Random isotopes in a harmonic square lattice with diagonals: the zero-point energy

Atoms of mass 1 on the infinite square lattice with diagonals (both diagonals of every square are bonds) have one displacement x each. A site has 4 side bonds and 4 diagonal bonds. A bond costs ½K(x_i − x_j)², with K = 1 (side) and 2 (diagonal). Independently, with probability 1/2, each atom has its mass multiplied by 1/2.
Bound the quantum ground-state energy per atom, e, with ħ = 1.

Bounds and ranges, including those in percent, are rounded outwards (lower ends down, upper ends up). Gaps and other percentages come from the printed bounds.

Let ξ = 1 or 2 be the factor on an atom's inverse mass, so that ξ_k = ⟨ξᵏ⟩ = 3/2, 5/2, 9/2, 17/2, 33/2. With D the force-constant matrix in mass-weighted coordinates, e = ½ tr √D per atom. This is 1.688926 to 1.688951 if every ξ = 1, and 2.388502 to 2.388538 if every ξ = 2. It is jointly concave in the ξ's and, as a trace norm, jointly convex in their square roots. By Jensen's inequality, the uniform crystal with ξ = 3/2 gives e ≤ 2.06854, and that with ξ = 1.457 ≤ ⟨√ξ⟩² gives e ≥ 2.03864. The latter is also the energy of two pure domains, up to rounding, and in that form e ≥ 1/2 × 1.688926 + 1/2 × 2.388502 ≥ 2.03871.

At most μ₀ = 1 mode per atom can have ω > 0. The moments μ_k = tr Dᵏ per atom are sums over closed walks on the atoms. Staying has the weight 12/m, and stepping along a bond −K/m. Using one atom j times brings a factor ξ_j:
μ₁ = 12ξ₁ = 18
μ₂ = 144ξ₂ + 20ξ₁² = 405
μ₃ = 1728ξ₃ + 720ξ₁ξ₂ − 48ξ₁³ = 10314
μ₄ = 20736ξ₄ + 11520ξ₁ξ₃ + 5828ξ₂² − 1640ξ₁²ξ₂ + 456ξ₁⁴ = 567049/2
μ₅ = 248832ξ₅ + 172800ξ₁ξ₄ + 176880ξ₂ξ₃ − 14640ξ₁²ξ₃ − 15120ξ₁ξ₂² + 23520ξ₁³ξ₂ − 2400ξ₁⁵ = 8189073

Now 2e sums ω over the modes, and μ_k sums ω²ᵏ. By Hölder's inequality, e ≤ ½√(μ₀μ₁) ≤ 2.1214 and e ≥ ½√(μ₁³/μ₂) ≥ 1.8973. Polynomials that are nonnegative for ω ≥ 0 and have no odd power beyond ω, summed over the modes, do better:
(ω − 3)²(ω − 5)²(ω² + 16ω + 79) = ω⁶ − 83ω⁴ + 3811ω² − 15360ω + 17775 ≥ 0, so 30720e ≤ 17775μ₀ + 3811μ₁ − 83μ₂ + μ₃, or e ≤ 2.0532.
ω(ω − 4)²(ω − 5)²(101ω³ + 1818ω² + 11821ω + 29160) = 101ω⁸ − 8682ω⁶ + 291381ω⁴ − 5769200ω² + 11664000ω ≥ 0, so 23328000e ≥ 5769200μ₁ − 291381μ₂ + 8682μ₃ − 101μ₄, or e ≥ 2.0038.

Such polynomials with n double roots need the moments up to μ_2n, and the best roots are Gauss nodes. The moments are exact, from an expansion in the fluctuations of ξ with the listed number of terms.
n | μ_2n/μ_(2n−1) | terms | e ≥ | e ≤ | gap/upper bound | seconds from n − 1 to n
2 | 27.5 | 744 | 2.011 | 2.053 | 2.0% | 0.005
3 | 29.9 | 6720 | 2.0285 | 2.0442 | 0.77% | 0.01
4 | 31.2 | 55712 | 2.0342 | 2.0416 | 0.36% | 0.1
5 | 32.2 | 439158 | 2.0367 | 2.0408 | 0.20% | 1
6 | 32.8 | 3359866 | 2.03785 | 2.04030 | 0.12% | 11
The moments haven't caught up with the lower bound from uniform crystals, and 2.03871 ≤ e ≤ 2.04030.

The random mixture lies at most 0.078% above two pure domains. At other probabilities, with n = 5 or the domains for the lower bound:
probability | μ₁ | μ₂ | e ≥ | e ≤ | excess over domains
0.1 | 13.2 | 211.4 | 1.75888 (domains) | 1.76022 | at most 0.076%
0.25 | 15 | 283.25 | 1.86382 (domains) | 1.86555 | at most 0.093%
0.75 | 21 | 529.25 | 2.21360 (domains) | 2.21529 | at most 0.076%
0.9 | 22.8 | 605 | 2.31854 (domains) | 2.31977 | at most 0.053%